A ground-state bootstrap for a spin-½ chain with XIX and XZ terms

Each site n ∈ ℤ has a spin ½, with Pauli matrices Xₙ, Yₙ, Zₙ, and

H = Σₙ [XₙXₙ₊₂ + 0.5 XₙZₙ₊₁].

Without a trial state, bound ⟨ZₙZₙ₊₂⟩ and the energy per site, e, in every translation-invariant ground state.

Bounds are rounded outwards (lower ones down, upper ones up). Widths and percentages come from the printed bounds.

A ground state is stationary and no local operator A can lower its energy, so ⟨[H, A]⟩ = 0 and ⟨A†[H, A]⟩ ≥ 0. Here

[H, Xₙ] = 2i(0.5Xₙ₋₁Yₙ),
[H, Yₙ] = 2i(−0.5Xₙ₋₁Xₙ + 0.5ZₙZₙ₊₁ + Xₙ₋₂Zₙ + ZₙXₙ₊₂),
[H, Zₙ] = 2i(−0.5YₙZₙ₊₁ − Xₙ₋₂Yₙ − YₙXₙ₊₂).

A semidefinite program over locally translation-invariant density matrices on four spins gives only ⟨ZₙZₙ₊₂⟩ ≥ −1. Each line adds one equation, or the real part of one inequality, rescaled and with its strings translated to the origin. It was picked for its gain and brevity, from up to 12 violated ones tried at that step. Its value at the previous optimum and the program's new bound follow. Any last steps that gained almost nothing are left out.
- A = 3X₂ − iX₁Y₂: ⟨6X₁Z₂ + 2X₁X₃⟩ ≤ −3 (was 0.00), and now ⟨ZₙZₙ₊₂⟩ ≥ −0.986.
- A = 3X₁ + iY₁X₂: ⟨5X₁Z₂ − X₁X₃⟩ ≤ 0 (was 0.13), and now ⟨ZₙZₙ₊₂⟩ ≥ −0.982.

Starting afresh from ⟨ZₙZₙ₊₂⟩ ≤ 1:
- A = 3X₂ − iX₁Y₂: ⟨6X₁Z₂ + 2X₁X₃⟩ ≤ −3 (was 0.00), and now ⟨ZₙZₙ₊₂⟩ ≤ 0.601.
- A = Y₁Y₂ − 2Z₁X₂: ⟨X₁Z₂ − 4Z₁X₂ + 12X₁X₃ − 4X₁Z₄⟩ ≤ 0 (was 7.80), and now ⟨ZₙZₙ₊₂⟩ ≤ 0.577.
- A = 2X₂ − iX₁Y₂: ⟨7X₁Z₂ + 4X₁X₃⟩ ≤ −4 (was −3.76), and now ⟨ZₙZₙ₊₂⟩ ≤ 0.569.

Starting afresh from e ≤ 1.113:
- A = Z₁ − iX₁Y₂ + 2iY₁Z₂: ⟨12X₁Z₂ + 2Y₁Y₂ + 5Z₁X₂ + 22X₁X₃ + 2Z₁Z₃ + 4X₁Z₄ + 4Z₁X₄⟩ ≤ −2 (was 32.19), and now e ≤ 0.282.
- A = X₁Z₂ − 2Y₁Y₂ + 2Z₁X₂: ⟨X₁Z₂ − 8Z₁X₂ + 24X₁X₃ − 2Z₁Z₃ − 8X₁Z₄ − 4Z₁X₄⟩ ≤ 0 (was 23.18), and now e ≤ 0.079.
- A = 2X₂ − iX₁Y₂: ⟨7X₁Z₂ + 4X₁X₃⟩ ≤ −4 (was 3.17), and now e ≤ −0.186.

The state may be averaged over complex conjugation and over the Pauli strings that commute with H, which settles many equations. With the remaining ones that fit the window (for single strings A within it), and the inequalities of all A on k adjacent spins, the bounds are as follows. Widths are those of e, relative to the estimate |e| ≈ 1.06153 from the trial state below.

spins | k | equations | ⟨ZₙZₙ₊₂⟩ | e | width / |e| | time
3 | 1 | 0 | −1 to 1 | −1.113 to 0.001 | 105% | 0.07 s
4 | 2 | 0 | −0.969 to 0.557 | −1.113 to −0.288 | 78% | 0.08 s
5 | 3 | 8 | −0.509 to 0.202 | −1.074 to −0.465 | 57% | 0.3 s
6 | 4 | 24 | −0.436 to 0.031 | −1.074 to −0.571 | 47% | 4 s

A matrix-product state of bond dimension 32 has ⟨ZₙZₙ₊₂⟩ = −0.0871 and proves e ≤ −1.06153. On six spins:

conditions | ⟨ZₙZₙ₊₂⟩
equations only | −0.936 to 0.936
equations, k = 1 | −0.926 to 0.936
equations, k = 2 | −0.582 to 0.295
equations, k = 3 | −0.472 to 0.157
equations, k = 4 | −0.436 to 0.031
e ≤ −1.06153 only | −0.408 to −0.067
equations, k = 4, e ≤ −1.06153 | −0.310 to −0.081

The interval from commutators, of width 0.467, is 1.4 times wider than the one from the trial energy, of width 0.341. On six spins positivity alone gives e ≥ −1.074, and commutators add nothing to these digits. Without a trial state, the best bounds are −0.436 ≤ ⟨ZₙZₙ₊₂⟩ ≤ 0.031 and −1.074 ≤ e ≤ −0.571. They come from the first table's row for six spins. The programs' certificates are not printed.